N-representability conditions along a potential curve: starting from 6 electrons in 6 orbitals of pentalene with its C8–H14 bond stretched to 1.25 Å

We compare three geometries.
A. Pentalene (C₈H₆, SMILES C1=CC2=CC=CC2=C1, with its heavy atoms numbered from the left), with its C8–H14 bond stretched from 1.08 to 1.25 Å. Bond lengths in Å: C7–C8 1.35; C3–C7 1.46.
B. Pentalene, with its C8–H14 bond stretched from 1.08 to 1.50 Å. Bond lengths in Å: C7–C8 1.35; C3–C7 1.46.
C. Pentalene, with its C8–H14 bond stretched from 1.08 to 2.15 Å. Bond lengths in Å: C7–C8 1.35; C3–C7 1.46.

We keep 6 electrons in 6 localized RHF/6-31G orbitals, and freeze the other 48. Filled in the mean field: 1 = σ(C3–C7), 2 = π(C7–C8), 3 = σ(C8–H14). Empty: 4 = σ*(C8–H14), 5 = π*(C7–C8), 6 = σ*(C3–C7).

H = Σ h_pq E_pq + ½ Σ (pq|rs)(E_pq E_rs − δ_qr E_ps), where E_pq = a_p†a_q + b_p†b_q, and a and b annihilate up and down electrons. Our bounds are for this finite model, defined by these rounded integrals, with h_pq = h_qp, (pq|rs) = (qp|rs) = (rs|pq) and all others zero. Repulsion integrals under 15 were replaced by their mean field. All energies are in millihartree. H leaves out the nuclear repulsion and the frozen electrons' energy, which change with the geometry, so only the gaps can be compared between geometries. Each integral is given at A/B/C.
h11 = −2653/−2645/−2627, h22 = −2222/−2206/−2146, h33 = −2363/−2173/−1813, h44 = −1694/−1726/−1692, h55 = −1970/−1928/−1852, h66 = −1599/−1586/−1557, h13 = 47/52/95, h14 = 8/7/−20, h16 = 199/196/188, h25 = −11/−30/−39, h34 = −232/−252/−301, h36 = −11/−18/−32, h46 = −66/−65/−43
(11|11) = 712/711/706, (11|22) = 385/387/388, (11|33) = 220/213/198, (11|44) = 227/223/219, (11|55) = 389/388/390, (11|66) = 649/648/646, (22|22) = 429/430/433, (22|33) = 335/316/278, (22|44) = 336/324/304, (22|55) = 444/444/446, (22|66) = 383/384/383, (33|33) = 636/568/456, (33|44) = 610/559/466, (33|55) = 382/358/309, (33|66) = 224/216/198, (44|44) = 632/591/509, (44|55) = 385/370/343, (44|66) = 229/224/217, (55|55) = 486/486/486, (55|66) = 391/390/389, (66|66) = 644/643/643
(12|12) = 21/21/22, (15|15) = 17/17/18, (16|16) = 154/153/152, (23|23) = 15/0/0, (25|25) = 127/128/129, (34|34) = 162/164/171, (35|35) = 25/22/15, (45|45) = 19/18/16, (56|56) = 17/17/17
(11|14) = 34/41/55, (11|25) = 100/100/99, (11|34) = 41/45/55, (11|36) = 17/19/24, (22|13) = 0/0/−18, (22|16) = −69/−70/−70, (22|25) = 15/15/0, (22|34) = 75/81/95, (22|46) = 0/0/−16, (33|14) = −21/−24/−27, (33|16) = −30/−28/−24, (33|25) = −102/−91/−71, (33|36) = −23/−21/−17, (44|14) = −23/−25/−29, (44|16) = −30/−29/−27, (44|25) = −102/−95/−83, (44|36) = −21/−20/−17, (55|13) = 0/0/−19, (55|16) = −77/−76/−75, (55|34) = 97/104/117, (55|46) = 0/0/−20, (66|14) = 30/36/49, (66|25) = 100/99/99, (66|34) = 42/46/55, (66|36) = 16/18/23
(12|15) = 18/18/18, (12|56) = −17/−17/−17, (13|34) = 0/0/−19, (14|25) = 0/0/20, (15|56) = −16/−16/−16, (16|25) = −40/−40/−40, (16|46) = 0/15/20, (23|35) = −19/−16/0, (23|45) = −15/0/0, (25|34) = −38/−40/−43, (34|46) = 0/0/−16, (35|45) = 20/18/15

We want one set of conditions that bounds the energy E of the lowest singlet well at all three geometries. Which are needed where? The variational 2-RDM (two-electron reduced density matrix) lower bound, or bootstrap, is a semidefinite program. Its unknowns are the one- and two-body moments (expectation values), and it minimizes ⟨H⟩ under conditions that the true state meets. The moments that it finds, the minimizer, need not be those of any state. They can be taken real, and averaged over spin rotations and the changes of orbitals' signs that leave H unchanged. We start with the sum rules ⟨N⟩ = 6, ⟨E_pq N⟩ = 6⟨E_pq⟩ and ⟨S²⟩ = 0, and with ⟨O†O⟩ ≥ 0 for every O that removes two electrons (the P condition), adds two (Q) or moves one (G). At each step we try further conditions, going on to larger ones, up to a limit, if none gains much. We shortlist them by their results, and from that list keep the cheapest that lowers the largest gap at least three quarters as much as the best.

For orbital 1, say, α1 = a1†a1, β1 = b1†b1, α1′ = 1 − α1, n1 = E11, m1 = 2 − n1, S1 is its spin, and z1, s1 and d1 project on zero, single and double occupation. Numbers are computed in floating point unless they are called proved. Proved bounds are rounded outwards. Unproved energies and gains can be off by 1 in their last digit, as we round them so that they add up. Working uses the printed numbers, an expectation value given without working uses the unrounded moments, and a 0 may be a small number rounded.

The upper bounds come from trial states. Their main configurations are given as the number of electrons in each orbital, with their weights rounded down.
At A, the lowest singlet eigenvector is at −9067.530, with 222000 95.4%, 202020 2.3%, 220200 1.2%, 022002 0.49%, 211110 0.20%, 112011 0.15%.
At B, the lowest singlet eigenvector is at −8781.771, with 222000 94.2%, 220200 2.3%, 202020 2.3%, 022002 0.48%, 211110 0.22%, 112011 0.15%.
At C, the lowest singlet eigenvector is at −8259.299, with 222000 87.5%, 220200 8.9%, 202020 2.1%, 022002 0.44%, 200220 0.25%, 211110 0.23%.

Step 1. P, Q and G leave gaps of 2.279, 2.037 and 3.768.

We look at A. We show a few of the moments, rounded, in units of 10⁻⁴. We mostly pick ones that differ a lot from the trial state's, or that a test below depends on.
moment | meaning | trial state | minimizer
m1m3 | holes in σ(C3–C7) times holes in σ(C8–H14) | 4 | 121
m1n4 | holes in σ(C3–C7) times electrons in σ*(C8–H14) | 4 | 122
m2m3 | holes in π(C7–C8) times holes in σ(C8–H14) | 36 | 170
m3n5 | holes in σ(C8–H14) times electrons in π*(C7–C8) | 44 | 182
E52² | a pair from π(C7–C8) to π*(C7–C8) | −3062 | −3145
E53² | a pair from σ(C8–H14) to π*(C7–C8) | −265 | −660
E32E54 | electrons from π(C7–C8) to σ(C8–H14) and from σ*(C8–H14) to π*(C7–C8) | 156 | 312
Against the trial state, the minimizer changes the terms of H that move no electrons by +3.77. Among the others, it saves most on moving a pair from π(C7–C8) to π*(C7–C8) (−1.06), then a pair from σ(C8–H14) to π*(C7–C8) (−0.99), then a pair from σ(C8–H14) to σ*(C8–H14) (−0.89).
With K = n4 + n5 + n6 electrons excited, ⟨K(K − 1)⟩/⟨K⟩ would be 1 for double excitations alone. It is 1.05 in the trial state and 1.67 in the minimizer, whose excitations come in larger bunches.

To find the numbered tests, we scan thousands of simple inequalities at the minimizer, and pick a few that it breaks, favouring short ones with a large estimated gain.

Erdahl's T2 condition is ⟨O†O + OO†⟩ ≥ 0 for any sum O of products of a creator followed by two annihilators. The three-body terms cancel.
(1) This tests the amplitude for moving two electrons from π(C7–C8) and σ*(C8–H14) to σ(C8–H14) and π*(C7–C8) with the T2 operators u = E23a4 and v = E54a4, writing (u,v) for ⟨u†v + vu†⟩.
(u,u) = ⟨m3 − ½ m2m3 + ½ m2n4 − ½ m3n4 − 2 S2·S3⟩ = 301 − ½(170) + ½(135) − ½(584) − 2(−1) = −6.5, which is already impossible
(v,v) = ⟨½ n5 + d4 − ½ n4n5⟩ = ½(562) + 141 − ½(146) = 349
(u,v) = ⟨½ E32E54⟩ = ½(312) = 156
For O = 2u − v, (O,O) = 4(−6.5) + 349 − 4(156) = −301, which is impossible. The trial state gives 146. Mixing in 301/447 ≈ 67% of the trial state would repair it, so alone it can close at most that much of the gap.

We look at B.
moment | meaning | trial state | minimizer
d5 | π*(C7–C8) doubly occupied | 247 | 270
m1m3 | holes in σ(C3–C7) times holes in σ(C8–H14) | 7 | 146
m1n4 | holes in σ(C3–C7) times electrons in σ*(C8–H14) | 8 | 148
m2m3 | holes in π(C7–C8) times holes in σ(C8–H14) | 53 | 128
E52E43 | electrons from π(C7–C8) to π*(C7–C8) and from σ(C8–H14) to σ*(C8–H14) | 952 | 1128
Against the trial state, the minimizer changes the terms of H that move no electrons by +3.41. Among the others, it saves most on moving two electrons from π(C7–C8) and σ(C8–H14) to σ*(C8–H14) and π*(C7–C8) (−1.41), then a pair from σ(C8–H14) to π*(C7–C8) (−1.07), then a pair from σ(C3–C7) to σ*(C3–C7) (−0.76).
⟨K(K − 1)⟩/⟨K⟩ is 1.51, against 1.07 in the trial state.

(2) An odd number of electrons in π(C7–C8), σ(C8–H14) and σ*(C8–H14) leaves a net spin. With Y = m2 − m3 + n4 − 1 and T = S2 + S3 + S4 + 2 S5, Y + 2Tz is odd, so its square is at least 1, and averaging over rotations gives 3Y² + 4T² ≥ 3.
⟨Y²⟩ = ⟨1 − m2 + 3 m3 − n4 + 2 z2 + 2 z3 + 2 d4 − 2 m2m3 + 2 m2n4 − 2 m3n4⟩ = 10000 − 565 + 3(543) − 541 + 2(261) + 2(263) + 2(256) − 2(128) + 2(84) − 2(1058) = 9879
⟨T²⟩ = ⟨¾ s2 + ¾ s3 + ¾ s4 + 3 s5 + 2 S2·S3 + 2 S2·S4 + 4 S2·S5 + 2 S3·S4 + 4 S3·S5 + 4 S4·S5⟩ = ¾(43) + ¾(17) + ¾(29) + 3(28) + 2(4) + 2(−8) + 4(−25) + 2(−14) + 4(−2) + 4(3) = 18.75
⟨3Y² + 4T² − 3⟩ = 3(9879) + 4(18.75) − 30000 = −288, which is impossible. The trial state gives 61. So alone it can close at most 288/349 ≈ 83% of the gap.

We look at C.
moment | meaning | trial state | minimizer
d5 | π*(C7–C8) doubly occupied | 243 | 267
m2n6 | holes in π(C7–C8) times electrons in σ*(C3–C7) | 22 | 170
n5n6 | electrons in π*(C7–C8) times electrons in σ*(C3–C7) | 22 | 165
S2·S5 | spin correlation of π(C7–C8) and π*(C7–C8) | −33 | −56
E52E43 | electrons from π(C7–C8) to π*(C7–C8) and from σ(C8–H14) to σ*(C8–H14) | 951 | 1262
Against the trial state, the minimizer changes the terms of H that move no electrons by +5.35. Among the others, it saves most on moving two electrons from π(C7–C8) and σ(C8–H14) to σ*(C8–H14) and π*(C7–C8) (−2.67), then two electrons from σ(C3–C7) and π(C7–C8) to σ*(C8–H14) and π*(C7–C8) (−2.62), then a pair from σ(C3–C7) to σ*(C3–C7) (−1.54).
⟨K(K − 1)⟩/⟨K⟩ is 1.29, against 1.11 in the trial state.

(3) The spin of π(C7–C8) can couple to π*(C7–C8) only while that holds one electron, and S2·S5 is −¾ in a singlet and ¼ in a triplet. So S2·S5 ≥ −¾ s5.
⟨¾ s5 + S2·S5⟩ = ¾(61) + (−56) = −10.25, which is impossible. The trial state gives 0.3.

(4) W = 3 S2·S5 − S3·S5 vanishes unless π*(C7–C8) has an unpaired electron. If only orbital 2 has one too, W ≥ −9/4, and if only 3 has, W ≥ −¼. If both have, W is ½ in the quartet and −½ ± ½√13 in the doublets. So, rounding down, W ≥ −(19/8) s5.
⟨(19/8) s5 + 3 S2·S5 − S3·S5⟩ = (19/8)(61) + 3(−56) − 9 ≈ −32, which is impossible. The trial state gives 6.5.

T1 is like T2, but for products of three annihilators. T2′ extends T2 by letting each of its two squares add its own single annihilators, on any of the same orbitals, to O. Braces limit O to some orbitals. Three sets in braces give the orbitals for each of O's three factors. Doublet or quartet limits O to that spin. We can ask that a few orbitals have a positive reduced density matrix, with only the electron numbers and spins that the other orbitals can complete. Its higher moments are new unknowns, shared with any other condition on those orbitals.
A condition's cost is its number of Lagrange multipliers: one for an equation or inequality, and r(r + 1)/2 for each spin block with r rows, which makes 2034 for P, Q and G. Its gain is the rise in the bound when we add it and solve again.
To search for good orbitals for a type of condition, we estimate the gains of many choices at one geometry, solve with up to three of the most promising, and list the best at that geometry. Other candidates may just take the orbitals of a numbered test. In all we solve with 20 conditions, and list 12.
condition | cost | gain at A | gain at B | gain at C | largest gap
(1) alone | 1 | 0.306 | 0.000 | 0.000 | 3.768
(2) alone | 1 | 0.059 | 0.062 | 0.132 | 3.636
(3) alone | 1 | 0.008 | 0.011 | 0.084 | 3.684
density matrix of {2,5} | 15 | 0.014 | 0.018 | 0.092 | 3.676
T2 on {2,5}†{4}{3,4} | 24 | 0.598 | 0.360 | 0.270 | 3.498
T2 on {3,4} | 39 | 0.012 | 0.017 | 0.000 | 3.768
T2 on {2,5} | 39 | 0.008 | 0.011 | 0.084 | 3.684
T2′ on {2,5} | 81 | 0.008 | 0.011 | 0.084 | 3.684
density matrix of {1,4,6} | 105 | 0.050 | 0.067 | 0.485 | 3.283
(4) for every choice of orbitals | 120 | 0.024 | 0.021 | 0.057 | 3.711
quartet T1 | 210 | 0.063 | 0.079 | 0.691 | 3.077
T2 on {2,3,4}†{2,3}{2,5} | 276 | 0.759 | 0.361 | 0.113 | 3.655
We keep quartet T1, and the gaps become 2.216, 1.958 and 3.077.

Step 2. The largest gap is at C.
moment | meaning | trial state | minimizer
m1n4 | holes in σ(C3–C7) times electrons in σ*(C8–H14) | 47 | 178
m2n5 | holes in π(C7–C8) times electrons in π*(C7–C8) | 1013 | 1102
n4n6 | electrons in σ*(C8–H14) times electrons in σ*(C3–C7) | 30 | 160
E53² | a pair from σ(C8–H14) to π*(C7–C8) | −147 | −762
E52E43 | electrons from π(C7–C8) to π*(C7–C8) and from σ(C8–H14) to σ*(C8–H14) | 951 | 1252
⟨K(K − 1)⟩/⟨K⟩ is 1.28, against 1.11 in the trial state.

(5) This tests the amplitude for moving a pair from σ(C8–H14) to π*(C7–C8) with the T2′ operators u = n5a3, v = m2a3 and w = E35a5.
(u,u) = ⟨n5 + 2 d5⟩ = 579 + 2(267) = 1113
(v,v) = ⟨m2 + 2 z2⟩ = 583 + 2(255) = 1093
(w,w) = ⟨1 − ½ m3 − n5 + d5 + ½ m3n5⟩ = 10000 − ½(1917) − 579 + 267 + ½(163) = 8811
(u,v) = ⟨m2n5⟩ = 1102
(u,w) = ⟨−E53²⟩ = 762
(v,w) = 0
For O = 17u − 17v − w, (O,O) = 289(1113) + 289(1093) + 8811 − 578(1102) − 34(762) + 34(0) = −16519, which is impossible. The trial state gives 5343.

(6) This tests the amplitude for moving a pair from σ(C8–H14) to σ*(C8–H14) with the T1 operators u = a2b2a5, v = a3b3a5 and w = a4b4a5.
(u,u) = ⟨α2β2α5 + α2′β2′α5′⟩ = ⟨½ n5 + z2 − ½ m2n5⟩ = ½(579) + 255 − ½(1102) = −6.5, which is already impossible
(v,v) = ⟨α3β3α5 + α3′β3′α5′⟩ = ⟨½ n5 + z3 − ½ m3n5⟩ = ½(579) + 941 − ½(163) = 1149
(w,w) = ⟨α4β4α5 + α4′β4′α5′⟩ = ⟨1 − n4 − ½ n5 + d4 + ½ n4n5⟩ = 10000 − 1927 − ½(579) + 944 + ½(152) = 8803.5
(u,v) = ⟨a3†b3†b2a2⟩ = ⟨½ E32²⟩ = ½(−42) = −21
(u,w) = ⟨a4†b4†b2a2⟩ = ⟨½ E42²⟩ = ½(469) = 234.5
(v,w) = ⟨a4†b4†b3a3⟩ = ⟨½ E43²⟩ = ½(−5766) = −2883
For O = 14u − 3v − w, (O,O) = 196(−6.5) + 9(1149) + 8803.5 − 84(−21) − 28(234.5) + 6(−2883) = −4229.5, which is impossible. The trial state gives 1068.

We solve with 26 conditions, and list 12.
condition | cost | gain at A | gain at B | gain at C | largest gap
(5) with any coefficients | 6 | 0.483 | 0.441 | 0.241 | 2.836
T2 on {2,5} | 39 | 0.015 | 0.023 | 0.041 | 3.036
T1 on {5}{2,3,4}{2,3,4} | 51 | 0.444 | 0.426 | 0.305 | 2.772
T2 on {3,4,5}†{2}{3,5} | 99 | 0.468 | 0.472 | 0.306 | 2.771
density matrix of {3,4,5} | 105 | 0.797 | 0.577 | 0.249 | 2.828
density matrix of {2,3,5} | 105 | 0.700 | 0.585 | 0.421 | 2.656
T1 on {2,3,4,5} | 220 | 1.125 | 0.747 | 0.510 | 2.567
T2 on {3,5}†{2,3}{2,4,5} | 308 | 0.852 | 0.520 | 0.250 | 2.827
T2′ on {2,3,5} | 606 | 0.674 | 0.576 | 0.372 | 2.705
T2 on {2,3,5}†{3,5}{2,3,4} | 681 | 1.029 | 0.613 | 0.405 | 2.672
density matrix of {1,2,3,5} | 860 | 1.090 | 0.910 | 0.812 | 2.265
T1 on {1,2,4,5,6} | 875 | 0.741 | 0.706 | 0.994 | 2.083
We keep the density matrix of {1,2,3,5}, and the gaps become 1.126, 1.048 and 2.265.

Step 3. The largest gap is at C.
moment | meaning | trial state | minimizer
m1m3 | holes in σ(C3–C7) times holes in σ(C8–H14) | 32 | 158
m1n4 | holes in σ(C3–C7) times electrons in σ*(C8–H14) | 47 | 171
m2n5 | holes in π(C7–C8) times electrons in π*(C7–C8) | 1013 | 1058
E52E43 | electrons from π(C7–C8) to π*(C7–C8) and from σ(C8–H14) to σ*(C8–H14) | 951 | 1237
E53E45 | electrons from σ(C8–H14) to π*(C7–C8) and from π*(C7–C8) to σ*(C8–H14) | 5 | −53

(7) This tests the amplitude for moving an electron from σ(C8–H14) to σ*(C8–H14) with the T2 operators u = E45a2, v = E35a2 and w = E32a2.
(u,u) = ⟨n5 + ½ m2n4 − ½ m2n5 − ½ n4n5 − 2 S4·S5⟩ = 568 + ½(117) − ½(1058) − ½(117) − 2(2) = 35
(v,v) = ⟨m2 − ½ m2m3 − ½ m2n5 + ½ m3n5 − 2 S3·S5⟩ = 564 − ½(115) − ½(1058) + ½(123) − 2(1) = 37
(w,w) = ⟨½ m3 + z2 − ½ m2m3⟩ = ½(1928) + 249 − ½(115) = 1155.5
(u,v) = ⟨½ E43m2 + E53E45⟩ = ½(−41) + (−53) = −73.5
(u,w) = ⟨½ E32E54⟩ = ½(262) = 131
(v,w) = ⟨−½ E52m2 + ½ E53E32⟩ = −½(−15) + ½(71) = 43
For O = 7u + 6v − w, (O,O) = 49(35) + 36(37) + 1155.5 + 84(−73.5) − 14(131) − 12(43) = −4321.5, which is impossible. The trial state gives 1415.

We solve with 23 conditions, and list 10.
condition | cost | gain at A | gain at B | gain at C | largest gap
(7) with any coefficients | 6 | 0.068 | 0.000 | 0.060 | 2.205
T1 on {3,5}{1,4,5}{2,3,5} | 259 | 0.293 | 0.084 | 0.157 | 2.108
T2′ on {3,4,5} | 606 | 0.046 | 0.034 | 0.054 | 2.211
T2 on {2,3,5}†{3,4}{2,3,4,5} | 786 | 0.303 | 0.087 | 0.136 | 2.129
density matrix of {2,3,4,5} | 860 | 0.438 | 0.271 | 0.461 | 1.804
T1 on {1,2,4,5,6} | 875 | 0.310 | 0.300 | 0.426 | 1.839
density matrices of {1,2,5,6} and {2,3,4,5} | 1720 | 0.691 | 0.545 | 0.787 | 1.478
T2′ on {1,2,3,4,6}†{1,2,5}{1,2,5} | 1773 | 0.266 | 0.150 | 0.286 | 1.979
all of T1 | 2695 | 0.720 | 0.535 | 1.302 | 0.963
T2 on {1,2,3,4,5,6}†{4,6}{1,2,3,4} | 4998 | 0.526 | 0.334 | 0.799 | 1.466
We keep all of T1, and the gaps become 0.406, 0.513 and 0.963.

Step 4. The largest gap is at C.
moment | meaning | trial state | minimizer
m1m3 | holes in σ(C3–C7) times holes in σ(C8–H14) | 32 | 110
m3n6 | holes in σ(C8–H14) times electrons in σ*(C3–C7) | 37 | 115
n4n6 | electrons in σ*(C8–H14) times electrons in σ*(C3–C7) | 30 | 106
E41E52 | electrons from σ(C3–C7) to σ*(C8–H14) and from π(C7–C8) to π*(C7–C8) | −422 | −549
E52E43 | electrons from π(C7–C8) to π*(C7–C8) and from σ(C8–H14) to σ*(C8–H14) | 951 | 1093

We solve with 13 conditions, and list 6.
condition | cost | gain at A | gain at B | gain at C | largest gap
density matrix of {1,3,4,6} | 860 | 0.074 | 0.091 | 0.193 | 0.770
T2 on {1,2,3,4}†{3,4}{1,3,4,5} | 1386 | 0.036 | 0.055 | 0.098 | 0.865
T2 on {1,3,4,6} | 2380 | 0.015 | 0.022 | 0.050 | 0.913
T2′ on {1,3,4,6} | 2928 | 0.021 | 0.024 | 0.052 | 0.911
T2′ on {1,2,3,4,5} | 10455 | 0.074 | 0.104 | 0.282 | 0.681
T2 on {1,2,3,4,5}†{3,4,5}{1,2,3,4,5,6} | 11010 | 0.178 | 0.244 | 0.434 | 0.529
We keep T2 on {1,2,3,4,5}†{3,4,5}{1,2,3,4,5,6}, and the gaps become 0.228, 0.269 and 0.529.

In one more step we find no promising test that differs much from the earlier ones. We solve with 8 conditions, but the one that we would keep lowers the largest gap by only 12%. We stop without it.

The non-parallelity error, the largest gap less the smallest, has gone from 1.731 to 0.301. For comparison, P, Q and G would leave 0.415, 0.520 and 0.994 with all of T1 at a cost of 2695, or 0.046, 0.077 and 0.165 with all of T2′ at a cost of 30201.

For the conditions that we kept, the Lagrange multipliers write H as a constant plus terms with nonnegative expectation values (a sum-of-squares certificate, too long to print). Rounding them and the trial states, checking in exact arithmetic and rounding the result outwards proves −9067.759 ≤ E(A) ≤ −9067.530, −8782.041 ≤ E(B) ≤ −8781.770 and −8259.828 ≤ E(C) ≤ −8259.299.
Evaluating the certificate in the trial state shows where the remaining gap at C is, rounded so as to add up: 0.011 in P, 0.007 in Q, 0.226 in G, 0.014 in quartet T1, 0.005 in the density matrix of {1,2,3,5}, 0.106 in all of T1 and 0.160 in T2 on {1,2,3,4,5}†{3,4,5}{1,2,3,4,5,6}.